Squares of spin sums for a Heisenberg magnet on a graph of seven sites and 13 bonds

Site i has spin sᵢ and spin vector Sᵢ (ħ = 1). Enclose the lowest eigenvalue E₀ of
  (a) H = −S₁·S₂ − S₁·S₃ + 2S₁·S₄ − S₂·S₄ + 2S₂·S₅ − S₂·S₆ + 2S₃·S₄ + 2S₃·S₆ + 2S₃·S₇ + 2S₄·S₆ + 2S₄·S₇ − S₅·S₆ + 2S₅·S₇, with all spins 3/2
  (b) H = 2S₁·S₂ + S₁·S₃ + S₁·S₄ + S₂·S₄ + S₂·S₅ + S₂·S₆ + S₃·S₄ + 2S₃·S₆ + 2S₃·S₇ + 2S₄·S₆ + 2S₄·S₇ + S₅·S₆ + S₅·S₇, with all spins 5/2

Bounds are rounded outwards (lower ones down, upper ones up). Percentages come from the rounded numbers as printed, and those for product states are rounded up.

(a) Each Sᵢ² is a number, so any diagonal may be added to the matrix of couplings. The diagonal (3, 5/2, 3, 4, 7/2, 3, 9/2) makes it positive semidefinite:
  2H + 3S₁² + (5/2)S₂² + 3S₃² + 4S₄² + (7/2)S₅² + 3S₆² + (9/2)S₇² = (1/3)(3S₁ − S₂ − S₃ + 2S₄)² + (1/14)(4S₂ + 7S₅ − 2S₆ + 4S₇)² + (1/24)(−S₂ + 8S₃ + 8S₄ + 6S₆ + 6S₇)² + (5/616)(11S₂ − 2S₆ − 10S₇)² + (1/143)(13S₆ − 12S₇)² + (1/26)S₇².
So E₀ ≥ −[3·(15/4) + (5/2)·(15/4) + 3·(15/4) + 4·(15/4) + (7/2)·(15/4) + 3·(15/4) + (9/2)·(15/4)]/2 = −705/16 = −44.0625. Not every square can vanish:
  (13S₆ − 12S₇)² ≥ 1887/4. With A = S₆ and B = S₇ it equals −156(A + B)² + 325A² + 300B², which is least when A + B, A and B have the spins 3, 3/2 and 3/2.
  S₇² ≥ 15/4, as its spin is at least 3/2.
This adds [(1/143)·(1887/4) + (1/26)·(15/4)]/2, and E₀ ≥ −1863/44 ≥ −42.3410.

For an upper bound, take coherent spins in a plane, with sites 1 to 7 at 0°, 60°, 300°, 180°, 240°, 60°, 60°. Each bond gives its coupling times sᵢsⱼ times a cosine. Leaving out any zeros, ⟨H⟩ = −(9/4)·(1/2) − (9/4)·(1/2) + (9/2)·(−1) − (9/4)·(−1/2) + (9/2)·(−1) − 9/4 + (9/2)·(−1/2) + (9/2)·(−1/2) + (9/2)·(−1/2) + (9/2)·(−1/2) + (9/2)·(−1/2) − (9/4)·(−1) + (9/2)·(−1) = −207/8 = −25.875. For classical vectors of lengths sᵢ the same identity gives H ≥ −423/16, so no product state is more than 2.2% deeper.

To do better, take the state with
  S₃ + S₅ (spin 3) and S₂ + S₇ (spin 3) coupled to spin 0, with scalar product −12
  S₄ and S₁ + S₆ (spin 3) coupled to spin 3/2 up, with scalar product −6 and ⟨S₁ᶻ⟩ = ⟨S₆ᶻ⟩ = 6/5, ⟨S₄ᶻ⟩ = −9/10
In a group of sites at its largest spin p, Sᵢ acts as sᵢ/p times the group's spin, and an inner bond gives sᵢsⱼ. The moments follow from a rule: if spins p and q are coupled to total spin S with Sᶻ = S, the first has the mean z component [S(S+1) + p(p+1) − q(q+1)]/(2S + 2). A bond between separate factors of the state gives ⟨Sᵢᶻ⟩⟨Sⱼᶻ⟩. This gives ⟨H⟩ = 2·(−3) + 2·(−3) + 2·(−3) + 2·(−3) + 2·(−3) = −30.

Hence −42.3410 ≤ E₀ ≤ −30, a gap of 41% of the trial energy's depth below the spectrum's mean (at 0). Numerically (uncertified) E₀ ≈ −34.4080, so the lower bound has 64% of the slack.

(b) The diagonal (10/3, 2, 4, 10/3, 2, 16/3, 14/3) makes the couplings positive semidefinite:
  2H + (10/3)S₁² + 2S₂² + 4S₃² + (10/3)S₄² + 2S₅² + (16/3)S₆² + (14/3)S₇² = (1/2)(S₂ + 2S₅ + S₆ + S₇)² + (1/30)(10S₁ + 6S₂ + 3S₃ + 3S₄)² + (1/30)(3S₂ − 6S₃ + 4S₄ + 5S₆ − 5S₇)² + (1/10)(5S₃ + 3S₄ + 6S₆ + 2S₇)² + (1/90)(−7S₄ + 6S₆ − 13S₇)² + (19/18)(S₄ + S₇)².
So E₀ ≥ −[(10/3)·(35/4) + 2·(35/4) + 4·(35/4) + (10/3)·(35/4) + 2·(35/4) + (16/3)·(35/4) + (14/3)·(35/4)]/2 = −1295/12 ≥ −107.9167. Also
  (S₂ + 2S₅ + S₆ + S₇)² ≥ 19/4. With A = S₂ + S₆ + S₇ and B = S₅ it equals 2(A + B)² − A² + 2B², which is least when the spins are 2, 9/2 and 5/2.
This adds [(1/2)·(19/4)]/2, and E₀ ≥ −5123/48 ≥ −106.7292.

For an upper bound, take coherent spins in a plane, with sites 1 to 7 at 0°, 210°, 150°, 150°, 120°, 330°, 330°. Then ⟨H⟩ = (25/2)·(−√3/2) + (25/4)·(−√3/2) + (25/4)·(−√3/2) + (25/4)·(1/2) + (25/4)·(−1/2) + 25/4 + (25/2)·(−1) + (25/2)·(−1) + (25/2)·(−1) + (25/2)·(−1) + (25/4)·(−√3/2) + (25/4)·(−√3/2) = −175/4 − 75√3/4 ≤ −76.2259. For classical vectors the same identity gives H ≥ −925/12, so no product state is more than 1.2% deeper.

To do better, take the state with
  S₁ + S₆ + S₇ (spin 15/2) and S₂ + S₃ + S₄ + S₅ (spin 10) coupled to spin 5/2 up, with scalar product −165/2 and ⟨S₁ᶻ⟩ = ⟨S₆ᶻ⟩ = ⟨S₇ᶻ⟩ = −25/14, ⟨S₂ᶻ⟩ = ⟨S₃ᶻ⟩ = ⟨S₄ᶻ⟩ = ⟨S₅ᶻ⟩ = 55/28
This gives ⟨H⟩ = 2·(−55/8) − 55/8 − 55/8 + 25/4 + 25/4 − 55/8 + 25/4 + 2·(−55/8) + 2·(−55/8) + 2·(−55/8) + 2·(−55/8) − 55/8 − 55/8 = −675/8 = −84.375.

Hence −106.7292 ≤ E₀ ≤ −84.375, a gap of 26% of the trial energy's depth below the spectrum's mean (at 0).